Lower bounds from smaller clusters, for a negative biexciton with hole mass 1 and electron masses 2, 2 and 1.5

Five point charges move in continuous three-dimensional space, with H = Σ pᵢ²/2mᵢ + Σᵢ<ⱼ qᵢqⱼ/rᵢⱼ and ħ = 1. Particles 1 to 5 have charges −1, −1, −1, +1, +1 and masses 2, 2, 1.5, 1, 1. E is the bottom of the spectrum, at zero total momentum, with identical particles symmetric in space. Labels such as 14 name groups of particles. Bound E by splitting H.

Bounds are rounded outwards (lower ones down, upper ones up). Gaps, and percentages of them, come from the printed numbers.

If H is split into pieces, E is at least the sum of their ground energies. An attraction −g/r with kinetic energy νk²/2, where the momentum k is conjugate to the separation, has the ground energy −g²/(2ν). An isolated pair has ν = 1/mᵢ + 1/mⱼ:
attracting pairs | g | ν | energy alone
14, 15, 24, 25 | 1 | 1.5 | −1/3
34, 35 | 1 | 5/3 | −0.3

Drop the repulsions (12, 13, 23, 45) and divide each particle's kinetic energy equally among its attractions. Rounded down, the pairs get ν₁₄ = ν₁₅ = ν₂₄ = ν₂₅ = 7/12; ν₃₄ = ν₃₅ = 2/3, so E ≥ −½[4 × 1/(7/12) + 2 × 1/(2/3)] ≥ −4.9286. Better, particle 1 gives 0.5 to 14 and 0.5 to 15; 2 gives 0.5 to 24 and 0.5 to 25; 3 gives 0.5 to 34 and 0.5 to 35; 4 gives 0.36 to 14, 0.36 to 24 and 0.28 to 34; 5 gives 0.36 to 15, 0.36 to 25 and 0.28 to 35. Then ν₁₄ = ν₁₅ = ν₂₄ = ν₂₅ = 0.61; ν₃₄ = ν₃₅ = 0.6133, and E ≥ −½[4 × 1/0.61 + 2 × 1/0.6133] ≥ −4.9093.

At zero total momentum p₁ can be eliminated, and any combination Σcₙpₙ with cⱼ − cᵢ = 1 (and c₁ = 0) is conjugate to the separation of i and j. A semidefinite program picks
k₁₄ = 0.517p₂ + 0.52p₃ + p₄ + 0.385p₅, ν₁₄ = 0.933
k₁₅ = 0.517p₂ + 0.52p₃ + 0.385p₄ + p₅, ν₁₅ = 0.933
k₂₄ = −0.517p₂ + 0.003p₃ + 0.483p₄ − 0.132p₅, ν₂₄ = 0.933
k₂₅ = −0.517p₂ + 0.003p₃ − 0.132p₄ + 0.483p₅, ν₂₅ = 0.933
k₃₄ = −0.576p₃ + 0.424p₄ − 0.119p₅, ν₃₄ = 0.993
k₃₅ = −0.576p₃ − 0.119p₄ + 0.424p₅, ν₃₅ = 0.993
To three decimals, Σνk² is 0.998p₂² + 1.163p₃² + 1.498p₄² + 1.498p₅² + 0.998p₂·p₃ + 0.998p₂·p₄ + 0.998p₂·p₅ + 0.997p₃·p₄ + 0.997p₃·p₅ + 0.998p₄·p₅, and twice the kinetic energy is p₂² + 1.167p₃² + 1.5p₄² + 1.5p₅² + p₂·p₃ + p₂·p₄ + p₂·p₅ + p₃·p₄ + p₃·p₅ + p₄·p₅. Unrounded, the latter minus the former is positive semidefinite. So E ≥ −½[4 × 1/0.933 + 2 × 1/0.993] ≥ −3.1507.

A triple can also keep part of a repulsion. Each takes a positive part of the kinetic form, which fixes its three ν (rounded here, with their shares of the isolated values; the rest of each is spent in triples that lack that pair). Its energy is at least inf (hφ)/φ for its Hamiltonian h and any φ > 0 (Barta). Here log φ is a polynomial of 255 terms in compactified distances, and Bernstein expansions verify the infimum. With optimized shares:
145 (and likewise 245): potential −0.26/r₁₄ − 0.26/r₁₅ + 0.32/r₄₅, with ν₁₄ = 0.3477 (23%), ν₁₅ = 0.3477 (23%), ν₄₅ < 0.0001. Its pair 14 alone would have −0.09721, and the triple is above −0.09799.
345: potential −0.3/r₃₄ − 0.3/r₃₅ + 0.36/r₄₅, with ν₃₄ = 0.4415 (26%), ν₃₅ = 0.4415 (26%), ν₄₅ = 0.0091 (0.46%). Its pair 34 alone would have −0.1019, and the triple is above −0.10259.
124 (and likewise 125): potential −0.41/r₁₄ − 0.41/r₂₄ + 0.5/r₁₂, with ν₁₄ = 0.5346 (36%), ν₂₄ = 0.5346 (36%), ν₁₂ = 0.0014 (0.14%). Its pair 14 alone would have −0.1572, and the triple is above −0.15833.
134 (and likewise 135, 234, 235): potential −0.33/r₁₄ − 0.35/r₃₄ + 0.5/r₁₃, with ν₁₄ = 0.4304 (29%), ν₃₄ = 0.4841 (29%), ν₁₃ = 0.0016 (0.14%). Its pair 14 alone would have −0.1265, and the triple is above −0.12674.
So E ≥ −2 × 0.09799 − 0.10259 − 2 × 0.15833 − 4 × 0.12674 ≥ −1.1222.

From above, 300 correlated Gaussians give E ≤ −0.7235, in ball arithmetic. Relative to that energy:
pieces | E ≥ | gap | seconds
pairs, equal shares | −4.9286 | 581% | –
pairs, tuned shares | −4.9093 | 579% | –
pairs, mixed momenta | −3.1507 | 335% | 0.03
triples | −1.1222 | 55% | 110
Thus −1.1222 ≤ E ≤ −0.7235, from the row for triples. Triples close 84% of the gap that pairs leave.

The rest is uncertified. The triples' own trial energies add up to −1.1169, so up to about 1.3% of their gap comes from bounding them, and the rest from the splitting. With the repulsions dropped, the best triples would give about −3.05. In the Gaussian state the repulsion is 0.278 (12), 0.488 (13, 23) and 0.303 (45), or 44% of the pairs' gap of 2.4272. Each triple's mean in that state exceeds its bound. The last column is the loss, relative to |E|, of the best splitting without that triple and its copies.
triple | mean | excess, over all copies | loss without it
145 (×2) | −0.06978 | 0.05642 | 22%
345 | −0.05599 | 0.04660 | 7.0%
124 (×2) | −0.12030 | 0.07606 | 32%
134 (×4) | −0.07184 | 0.21960 | 82%

The relaxations' optimal ⟨1/r⟩, beside the Gaussian state's:
pairs | coupling | pairs' optimum | triples' optimum | Gaussians
12 | +1 | dropped | 0.011 | 0.278
13, 23 | +1 | dropped | under 0.002 | 0.244
14, 15, 24, 25 | −1 | 1.07 | 0.39 | 0.447
34, 35 | −1 | 1.01 | 0.36 | 0.363
45 | +1 | dropped | 0.027 | 0.303